Casimir bounds for Cr₈ as a cubane with a dangling site on each vertex

All 8 sites are Cr³⁺ (s = 3/2). H = Σ J Sᵢ·Sⱼ over 10 bonds (model values, cm⁻¹):
J = 16 on 1–5, 2–6, 3–7, 4–8
J = 8 on 1–2, 1–3, 1–4, 2–3, 2–4, 3–4
Bound E₀, the lowest of its 65,536 energies, by splitting H into solvable pieces.

Bounds are rounded outwards (lower ones down, upper ones up). Gaps, the slack and its shares come from the printed numbers.

If H is a sum of pieces, E₀ is at least the sum of their lowest eigenvalues. S(A) sums the spins on the sites A, so S(A)² = Σ s(s+1) + 2Σ Sᵢ·Sⱼ. Two such spins of sizes a and b, coupled to c (written a ⊗ b → c), have S(A)·S(B) = [c(c+1) − a(a+1) − b(b+1)]/2. Images are under the 24 symmetries generated by (3 4)(7 8), (1 2)(5 6) and (2 3)(6 7).

Minimizing each bond, E₀ ≥ −6×8×(3/2)×(3/2 + 1) − 4×16×(3/2)×(3/2 + 1) = −420. That would need S₁·S(2,3,4,5) = −4×3.75 = −15, below its minimum −10.5.

A star is a site with some of its neighbours. A linear program shares the couplings among stars:
  4 S₁·S(2,5) ≥ −4×(3/2)×(3 + 1) = −24 [12 images]
  4 S₁·S₅ ≥ −4×(3/2)×(3/2 + 1) = −15; likewise S₂·S₆, S₃·S₇ and S₄·S₈
Pairs in several pieces get their full J: 2×4 = 8 on 1–2; 4×4 = 16 on 1–5 (and pairs equivalent by symmetry). So E₀ ≥ −12×24 − 4×15 = −348. No weights do better: ⟨Sᵢ·Sⱼ⟩ = −2.25 on 1–2, 1–3, 1–4, 2–3, 2–4, 3–4; −3.75 on 1–5, 2–6, 3–7, 4–8 obeys all such inequalities at this energy. But it makes S(1,2,3,4)² = 15 + 2×(−6×2.25) = −12, below its minimum 0.

Adding triangles and tetrahedra:
  4 S(1,2,3,4)² ≥ 0
  16 S₁·S₅ ≥ −16×(3/2)×(3/2 + 1) = −60; likewise S₂·S₆, S₃·S₇ and S₄·S₈
Subtract the squares' s(s+1) terms, 16×3.75 = 60. So E₀ ≥ −4×60 − 60 = −300. Bicliques such as S(1,2)·S(3,4) gain nothing.

S(A)², S(B)² and S(A)·S(B) commute, so mixed pieces are solvable too, bonded or not:
  (5/2) S₁·S(2,3,4,5) + (15/32) S(2,3,4,5)² is least at 3/2 ⊗ 4 → 5/2: (5/2)×(−15/2) + (15/32)×20 = −75/8 [4 images]
  −(15/16) S₅·S(2,3,4) + (9/32) S(2,3,4)² is least at 3/2 ⊗ 5/2 → 4: −(15/16)×(15/4) + (9/32)×(35/4) = −135/128 [4 images]
  (27/2) S₁·S₅ ≥ −(27/2)×(3/2)×(3/2 + 1) = −405/8; likewise S₂·S₆, S₃·S₇ and S₄·S₈
Pairs in several pieces get their full J: 2×5/2 + 2×15/16 + 2×9/16 = 8 on 1–2; 27/2 + 5/2 = 16 on 1–5; 15/16 − 15/16 = 0 on 1–6 (and pairs equivalent by symmetry). Subtract the squares' s(s+1) terms, (87/8)×(15/4) = 1305/32. So E₀ ≥ −4×75/8 − 4×135/128 − 4×405/8 − 1305/32 = −285.

Any state's mean energy bounds E₀ from above. A collinear state with 3, 4, 5, 6 down frustrates 1–2, 3–4 and gives −4×36 − 4×18 + 2×18 = −180. In a coupled state Sᵢ acts as gᵢS(A) (projection theorem), with g = 1 at first. Joining A to B adds the energy K times the product S(A)·S(B), where K = Σ J gᵢgⱼ over the bonds between them:
  Align S(3,8) to 3: g = 1/2.
  Align S(4,7) to 3: g = 1/2.
  S₁ with S₅, 3/2 ⊗ 3/2 → 0: product (0 − 3.75 − 3.75)/2 = −3.75, K = 16, energy −60.
  S₂ with S₆, 3/2 ⊗ 3/2 → 0: product (0 − 3.75 − 3.75)/2 = −3.75, K = 16, energy −60.
  S(3,8) with S(4,7), 3 ⊗ 3 → 0: product (0 − 12 − 12)/2 = −12, K = 8×(1/2)×(1/2) + 2×16×(1/2)×(1/2) = 10, energy −120.
So E₀ ≤ −2×60 − 120 = −240, with S = 0.

method | certified E₀ | relative gap to −264.96
10 bonds | ≥ −420.00 | 59%
+ 44 stars | ≥ −348.00 | 31%
+ 5 triangles and tetrahedra | ≥ −300.00 | 13%
+ 3 bicliques | ≥ −300.00 | 13%
12 pieces as above | ≥ −285.00 | 7.6%
SDP, ⟨O†O⟩ ≥ 0 for O linear in the spins (4 moments, <0.1 s) | ≥ −300.01 | 13%
SDP, O quadratic (36 moments, <0.1 s) | ≥ −267.04 | 0.79%
collinear | ≤ −180.00 | 32%
coupled | ≤ −240.00 | 9.4%
matrix-product state (25 multiplets kept, S = 0, 0.4 s) | ≤ −264.96 | 0

Uncertified ⟨Sᵢ·Sⱼ⟩, averaged over images, in the matrix-product state (coupled state in brackets): −0.76 (−0.50) on 1–2, −3.57 (−3.38) on 1–5. The last split's slack, −264.96 + 285 = 20.04, divides among its pieces by how far their means in that state (from unrounded correlations) exceed their minima:
piece | mean | minimum | share with images
13.5 S₁·S₅ | −48.21 | −50.625 | 48%
2.5 S₁·S(2,3,4,5) + (15/32) S(2,3,4,5)² | −7.75 | −9.375 | 32%
−0.9375 S₅·S(2,3,4) + (9/32) S(2,3,4)² | −0.08 | −135/128 | 19%
Rounding makes the shares total 99%.